A lower bound from overlapping impurity models for an open chain of 15 sites in the Hubbard model

The 15 sites have one orbital each, and the 14 bonds are 1–2–…–15. The Hamiltonian is H = −t Σ hᵢⱼ + U Σ nᵢ↑nᵢ↓, where hᵢⱼ = Σσ (c†ᵢσ cⱼσ + h.c.) hops along a bond. Here t = 1 and U = 1, so energies are in units of t.

We bound E₀, the lowest energy of this finite lattice model with 14 electrons, by writing H as small impurity models plus free electrons.

Bounds are rounded outwards (lower ones down, upper ones up). Gaps and their percentages come from the printed numbers.

The one-electron levels are ±1.962, ±1.848, ±1.663, ±1.414, ±1.111, ±0.765, ±0.390 and 0, so 14 free electrons close a shell below a gap of 0.390. The best determinant found gives −15.029 and a matrix-product state of bond dimension 320 gives E₀ ≤ −15.309. The difference, 0.280, serves as the correlation energy.

Let P be the spin-summed density matrix of free electrons at a temperature τ. For τ = 0.3, the best of seven tried for single sites, the chemical potential is −0.19 and the occupations, each rounded from its full value, are 1.99 (×3), 1.97, 1.91, 1.75, 1.33, 0.70, 0.25, 0.08, 0.03, 0.01 and under 0.01 (×3). In P, site i is tied to just one other orbital, its bath fᵢ ∝ Σ Pᵢⱼcⱼ over j ≠ i. Since n↑n↓ = 0.5(n − 1)² + 0.5(n − 1), we take from H, for each site, the two-orbital piece 0.5(nᵢ − 1)² − vΣσ(c†ᵢσfᵢσ + h.c.) + a(nᵢ − 1) + b(Σσ f†ᵢσfᵢσ − 1), with fᵢ normalized. What remains has no interaction, and the lowest energies of all the parts add up to a lower bound, although the fᵢ overlap. A piece's lowest energy is taken over all electron numbers. Below, fᵢ is row i of 100P, rounded and without its smallest entries, for the first of the equivalent sites; v, a and b are tuned; and the slack is the piece's mean in the symmetry-averaged trial state less its bound.

sites | fᵢ ∝ | v | a | b | energy ≥ | slack
1, 15 | 75c₂ − 20c₄ + 8c₃ + 7c₆ − 5c₅ + 3c₇ | 0.23 | 0.32 | 0.16 | −0.2823 | 0.046
2, 14 | 75c₁ + 56c₃ − 13c₅ + 4c₇ + 3c₄ | 0.54 | 0.35 | 0.32 | −0.8589 | 0.019
3, 13 | 63c₄ + 56c₂ − 15c₆ + 8c₁ + 6c₅ + 5c₈ − 4c₇ | 0.25 | 0.3 | 0.19 | −0.3132 | 0.055
4, 12 | 63c₃ + 60c₅ − 20c₁ − 14c₇ + 5c₆ + 5c₉ + 3c₂ − 3c₈ | 0.38 | 0.27 | 0.2 | −0.5517 | 0.034
5, 11 | 61c₆ + 60c₄ − 15c₈ − 13c₂ + 6c₃ − 5c₁ + 5c₇ + 5c₁₀ − 3c₉ | 0.29 | 0.32 | 0.21 | −0.3858 | 0.042
6, 10 | 61c₅ + 61c₇ − 15c₃ − 15c₉ + 7c₁ + 5c₄ + 5c₈ + 5c₁₁ − 3c₁₀ | 0.34 | 0.32 | 0.22 | −0.4779 | 0.044
7, 9 | 61c₆ + 61c₈ − 15c₁₀ − 14c₄ + 5c₅ + 5c₉ + 5c₁₂ + 4c₂ − 4c₃ + 3c₁ − 3c₁₁ | 0.33 | 0.35 | 0.25 | −0.4592 | 0.032
8 | 61c₇ + 61c₉ − 15c₅ − 15c₁₁ + 5c₃ + 5c₆ + 5c₁₀ + 5c₁₃ − 3c₄ − 3c₁₂ | 0.33 | 0.31 | 0.21 | −0.4592 | 0.049

The 15 pieces add up to at least −7.1172. H's one-body matrix less theirs has eigenvalues e = −1.811, −1.663, −1.475, −1.240, −0.937, −0.645, −0.473, −0.469, −0.466, −0.416, −0.230, 0.052, 0.389, 0.625 and 0.680, and the remainder is Σ e(n − 1) over those orbitals, plus (U/2)(14 − 15) = −0.5. With 14 electrons Σ e(n − 1) is at least −8.409, so E₀ ≥ −0.5 − 8.409 − 7.1172 = −16.0262. The 15 pieces' slacks add up to 0.593, which is 83% of the 0.7172 between this and the upper bound. The pieces take so much hopping that the gap at the Fermi level shrinks from 0.390 to almost nothing in the remainder.

With P unrounded, τ sets how far the baths reach. A piece can also be a bond with its baths (orthogonalized to it and each other), any one-body terms and tuned shares of U. Each bound is found and verified in about 0.1 s for sites and 0.6 s for bonds, and gaps are shares of the correlation energy.

τ | neighbours' share of Σ Pᵢⱼ², i ≠ j | E₀ ≥ from 15 sites | gap | E₀ ≥ from 14 bonds | gap
0.1 | 86% | −16.034 | 259% | −15.601 | 104%
0.2 | 90% | −16.033 | 259% | −15.631 | 115%
0.3 | 94% | −16.015 | 252% | −15.595 | 102%
0.5 | 97% | −16.114 | 288% | −15.590 | 100%
0.7 | 99% | −16.234 | 330% | −15.628 | 114%
1 | 99.5% | −16.328 | 364% | −15.669 | 129%
2 | 99.9% | −16.412 | 394% | −15.713 | 144%

At τ = 0.5, the 13 connected triples with their baths (up to six orbitals, 16 s) give E₀ ≥ −15.424, a gap of 41%. Without baths, the bounds and gaps are −18.307 (1071%) for sites, −17.300 (711%) for bonds, −16.202 (319%) for triples and −15.697 (139%) for connected sets of four. At best, −15.424 ≤ E₀ ≤ −15.309. At other U, the best of those temperatures give:

U | best determinant | E₀ ≤ | τ | E₀ ≥ from sites | gap | τ | E₀ ≥ from bonds | gap
0.5 | −16.667 | −16.737 | 0.1 | −16.971 | 334% | 0.1 | −16.837 | 143%
2 | −11.810 | −12.869 | 0.5 | −14.380 | 143% | 0.7 | −13.380 | 48%
4 | −7.421 | −9.484 | 2 | −11.983 | 121% | 1 | −10.374 | 43%
8 | −4.404 | −6.299 | 2 | −9.581 | 173% | 1 | −7.775 | 78%